Handy–Bessis bounds for the well 2 exp(3x) + 0.5 exp(2x) + exp(−x)

A particle on the whole line has H = p² + V, with V = 2 exp(3x) + 0.5 exp(2x) + exp(−x) and ħ = 2m = 1. Bound the lowest level, E₀.

Bounds, including derived ones, are rounded outwards (lower ones down, upper ones up). Widths and widening factors come from the printed numbers.

In z = eˣ the potential is 2z³ + 0.5z² + z⁻¹, and a prime is d/dx = z d/dz. The lowest state has no node, so μₜ = ∫zᵗψ dx are the moments of a positive measure. For a test function h, (H − E)h = R with
  R = −h″ + (2z³ + 0.5z² + z⁻¹ − E)h.
At E = E₀, ∫Rψ dx = 0. Taking h = zᵗ for any integer t gives
  2μₜ₊₃ + 0.5μₜ₊₂ − [t² + E]μₜ + μₜ₋₁ = 0
With μ₀ = 1, in terms of E, μ₁, μ₋₁ and μ₂,
  μ₃ = 0.5E − 0.5μ₋₁ − 0.25μ₂
  μ₋₂ = −0.5μ₁ + μ₋₁ + Eμ₋₁ − 2μ₂
  μ₄ = (−8 − 2E + 8μ₁ + 8Eμ₁ + 2μ₋₁ + μ₂)/16
  μ₋₃ = −0.5 − 4μ₁ − 0.5Eμ₁ + 4μ₋₁ + 5Eμ₋₁ + E²μ₋₁ − 8μ₂ − 2Eμ₂

Their Hankel matrix must be positive, also when weighted by z. Where that fails, some h has R > 0, which the integral above forbids at E₀. At E = 3.3,
  h = 100000z² − 400000z + 495000 − 84000z⁻¹ + 6000z⁻² − 100z⁻³ + z⁻⁴
  h″ = 400000z² − 400000z − 84000z⁻¹ + 24000z⁻² − 900z⁻³ + 16z⁻⁴
  R = 200000z⁵ − 750000z⁴ + 790000z³ − 650500z² + 1790000z − 2030700 + 856152z⁻¹ − 127799.5z⁻² + 7230z⁻³ − 119.3z⁻⁴ + z⁻⁵
R is positive for z > 0, with minimum 2600 at z ≈ 0.605. As h > 0 too, the local energy E + R/h exceeds E, and E₀ > 3.3 (Barta).
At E = 6,
  h = 200000z³ − 1600000z² + 4600000z − 4700000 + 1060000z⁻¹ − 97000z⁻² + 4500z⁻³ − 100z⁻⁴ + z⁻⁵
  h″ = 1800000z³ − 6400000z² + 4600000z + 1060000z⁻¹ − 388000z⁻² + 40500z⁻³ − 1600z⁻⁴ + 25z⁻⁵
  R = 400000z⁶ − 3100000z⁵ + 8400000z⁴ − 10100000z³ + 15970000z² − 33464000z + 32760500 − 12117950z⁻¹ + 2029952z⁻² − 164499.5z⁻³ + 6700z⁻⁴ − 131z⁻⁵ + z⁻⁶
R is positive for z > 0, with minimum 22000 at z ≈ 0.193. Here h changes sign at z ≈ 0.131 and 1.59. Kept only where h < 0, so that hR < 0, the test function is a trial state of energy below E, so E₀ < 6.
The table has the best bounds found as more moments are used, each with an exactly checked h. Diagonalization guides the search for E. The interval's width is relative to the first excitation energy, E₁ − E₀ ≈ 3.87.

moments | matrix size | E₀ | width | seconds
z⁻² to z² | 3 | ≥ 1.2 | — | 0.02
z⁻³ to z³ | 4 | ≥ 2.4 | — | 0.04
z⁻⁴ to z⁴ | 5 | ≥ 2.4 | — | 0.03
z⁻⁵ to z⁵ | 6 | [3.5, 41.1] | 9.7 | 0.07
z⁻⁶ to z⁶ | 7 | [3.5, 5.3] | 0.47 | 0.05
z⁻⁷ to z⁷ | 8 | [3.79, 5.2] | 0.36 | 0.04
z⁻⁸ to z⁸ | 9 | [3.86, 4.8] | 0.24 | 0.06
z⁻¹⁰ to z¹⁰ | 11 | [4.06, 4.39] | 0.085 | 0.1
z⁻¹² to z¹² | 13 | [4.146, 4.25] | 0.027 | 0.1
z⁻¹⁴ to z¹⁴ | 15 | [4.171, 4.203] | 0.0083 | 0.2
z⁻¹⁶ to z¹⁶ | 17 | [4.1800, 4.191] | 0.0028 | 0.3

With moments from z⁻¹⁰ to z¹⁰: leaving out the matrix weighted by z widens the interval to [4.02, 4.44], by a factor of 1.3.

Let E* be the lowest level for V = 2 exp(3x) + 0.25 exp(2x) + exp(−x). With test functions h,
  R = −h″ + (2z³ + 0.25z² + z⁻¹ − E)h
  2μₜ₊₃ + 0.25μₜ₊₂ − [t² + E]μₜ + μₜ₋₁ = 0
  μ₃ = 0.5E − 0.5μ₋₁ − 0.125μ₂
  μ₋₂ = −0.25μ₁ + μ₋₁ + Eμ₋₁ − 2μ₂
  μ₄ = (−32 − 4E + 32μ₁ + 32Eμ₁ + 4μ₋₁ + μ₂)/64
At E = 3,
  h = 100000z² − 400000z + 494000 − 70000z⁻¹ + 5000z⁻² + z⁻⁴
  h″ = 400000z² − 400000z − 70000z⁻¹ + 20000z⁻² + 16z⁻⁴
  R = 200000z⁵ − 775000z⁴ + 888000z³ − 716500z² + 1692500z − 1880750 + 774002z⁻¹ − 104999.75z⁻² + 5000z⁻³ − 19z⁻⁴ + z⁻⁵
R is positive for z > 0, with minimum 4700 at z ≈ 0.618. Also h > 0, so E* > 3.
Moments from z⁻¹⁶ to z¹⁶ put E* in [4.0822, 4.093], and E* − E₀ in [−0.1088, −0.0870].